Bounds on BLiH⁷⁺ (isosceles triangle with apex angle 120°, R = 0.8 bohr) carried over from other molecules

Two electrons move in the continuum around fixed nuclei: Li and H are each a distance R from B, at an angle of 120°, where R = 0.8. In atomic units Ĥ = h₁ + h₂ + 1/r₁₂, with h = −∇²/2 − 3/r_Li − 5/r_B − 1/r_H. Energies omit the nuclear repulsion, 5/0.8 + 15/0.8 + 3/1.386 ≈ 27.165. The point group is Cs, with Li at (0.58, 0, 0), B at (−0.21, −0.11, 0) and H at (−0.70, 0.53, 0). How well do certified results for other charges and sizes bound the energy E of its lowest singlet and triplet, with no new integral?

Bounds are rounded outwards (lower ones down, upper ones up), with L/κ and its weighted sum rounded down and the cost of missing charge up. Percentages come from the printed numbers.

Let another molecule have the certified lower bound L, and fit on some of these centres when enlarged κ times. Scaling gives κT − ΣZ/r + 1/r₁₂ ≥ L/κ with its charges Z, where T is the kinetic energy. From a library of solved molecules of comparable charge and size, a linear program picks some, with weights w that use no more repulsion than Ĥ has (Σw ≤ 1), and leave a share t = 1 − Σwκ ≥ 0 of T. If charges totalling z are missing once w is rounded down, they and tT are bounded like a hydrogenic atom, which costs z²/t for singlets and 5z²/(8t) for triplets. Then E is at least Σ wL/κ less that cost. Each row names a molecule, its charges and the centres that it is put on, and κ is the first two centres' distance here over that in the molecule (rounded up if irrational).

singlets of diatomics | L | κ | Z at Li | Z at B | Z at H | L/κ | w
LiHe³⁺ (3, 2) on B, Li | −10.109 | 0.8/1.5 = 8/15 | 2 | 3 | 0 | −18.955 | 1/3
Be₂⁶⁺ (4, 4) on Li, B | −23.854 | 0.8/1 = 0.8 | 4 | 4 | 0 | −29.818 | 0.25
CB⁹⁺ (6, 5) on B, Li | −51.191 | 0.8/0.6 = 4/3 | 5 | 6 | 0 | −38.394 | 1/6
OC¹²⁺ (8, 6) on B, Li | −84.816 | 0.8/0.5 = 1.6 | 6 | 8 | 0 | −53.010 | 1/12
OC¹²⁺ (8, 6) on B, H | −84.816 | 0.8/0.5 = 1.6 | 0 | 8 | 6 | −53.010 | 1/6
weighted sum |  | 1 | 3 | 5 | 1 | −33.4244 | 1

No charge is missing, so E ≥ −33.4244.

singlets of up to three centres | L | κ | Z at Li | Z at B | Z at H | L/κ | w
BeHeH⁵⁺ (2, 4, 1) on Li, B, H | −19.757 | 0.8/1 = 0.8 | 2 | 4 | 1 | −24.697 | 0.25
BeHe₂⁶⁺ (2, 4, 2) on Li, B, H | −21.790 | 0.8/1 = 0.8 | 2 | 4 | 2 | −27.238 | 0.25
BeLiH⁶⁺ (3, 4, 1) on Li, B, H | −22.058 | 0.8/1 = 0.8 | 3 | 4 | 1 | −27.573 | 0.25
OB¹¹⁺ (8, 5) on B, Li | −80.049 | 0.8/0.5 = 1.6 | 5 | 8 | 0 | −50.031 | 0.25
weighted sum |  | 1 | 3 | 5 | 1 | −32.3848 | 1

No charge is missing, so E ≥ −32.3848. From above, the library's best singlet trial function for this shape, that of BeHeH⁵⁺ (2, 4, 1) on Li, B, H, with κ = 0.8, has T ≤ 13.491, 1/r₁₂ ≤ 2.157 and Σ1/r ≥ 2.147 at Li, 7.280 at B and 1.988 at H, so E ≤ 13.491/0.8² + (2.157 − 3·2.147 − 5·7.280 − 1.988)/0.8 ≤ −32.260.

triplets of diatomics | L | κ | Z at Li | Z at B | Z at H | L/κ | w
LiHe³⁺ (3, 2) on B, Li | −9.062 | 0.8/1.5 = 8/15 | 2 | 3 | 0 | −16.992 | 0.133
LiHe³⁺ (3, 2) on B, H | −9.062 | 0.8/1.5 = 8/15 | 0 | 3 | 2 | −16.992 | 0.408
Be₂⁶⁺ (4, 4) on Li, B | −22.842 | 0.8/1 = 0.8 | 4 | 4 | 0 | −28.553 | 0.02
N₂¹²⁺ (7, 7) on Li, H | −62.065 | 1.385641/1 ≈ 1.38565 | 7 | 0 | 7 | −44.792 | 0.026
OC¹²⁺ (8, 6) on B, Li | −74.797 | 0.8/0.5 = 1.6 | 6 | 8 | 0 | −46.749 | 0.411
weighted sum |  | 29944807/30000000 | 2.994 | 4.991 | 0.998 | −30.1422 | 0.998

With z = 0.006 + 0.009 + 0.002 and t = 55193/30000000, E ≥ −30.1422 − 0.0982 = −30.2404.

triplets of up to three centres | L | κ | Z at Li | Z at B | Z at H | L/κ | w
LiHeH⁴⁺ (2, 3, 1) on Li, B, H | −10.720 | 0.8/1.25 = 0.64 | 2 | 3 | 1 | −16.750 | 5/24
BeHe₂⁶⁺ (2, 4, 2) on Li, B, H | −17.874 | 0.8/1 = 0.8 | 2 | 4 | 2 | −22.343 | 1/3
BeLiH⁶⁺ (3, 4, 1) on Li, B, H | −19.800 | 0.8/1 = 0.8 | 3 | 4 | 1 | −24.750 | 0.125
NBe⁹⁺ (7, 4) on B, Li | −48.038 | 0.8/0.6 = 4/3 | 4 | 7 | 0 | −36.029 | 0.125
OB¹¹⁺ (8, 5) on B, Li | −66.849 | 0.8/0.5 = 1.6 | 5 | 8 | 0 | −41.781 | 5/24
weighted sum |  | 1 | 3 | 5 | 1 | −27.2390 | 1

No charge is missing, so E ≥ −27.2390. From above, the library's best triplet trial function for this shape, that of LiHeH⁴⁺ (2, 3, 1) on Li, B, H, with κ = 0.64, has T ≤ 7.391, 1/r₁₂ ≤ 0.765 and Σ1/r ≥ 2.959 at Li, 3.878 at B and 1.318 at H, so E ≤ 7.391/0.64² + (0.765 − 3·2.959 − 5·3.878 − 1.318)/0.64 ≤ −26.986.

Solving this system directly shows the losses. In brackets is each bound's distance from the direct upper bound, relative to the ionization energy (the ion's ground energy, from a separate trial function, less this level's upper bound: −17.596 + 32.298 = 14.702 for ¹A′, −17.596 + 27.081 = 9.485 for ³A′):

spin | direct enclosure | direct, without electron repulsion | carried lower bounds | carried upper bound
singlet | [−32.2984008, −32.2983491] | −35.200 (20%) | −33.4244 (7.7%), −32.3848 (0.59%) | −32.260 (0.26%)
triplet | [−27.081972, −27.081670] | −28.342 (13%) | −30.2404 (33%), −27.2390 (1.7%) | −26.986 (1.0%)

The carried bounds alone put the triplet at least 5.0210 above the singlet.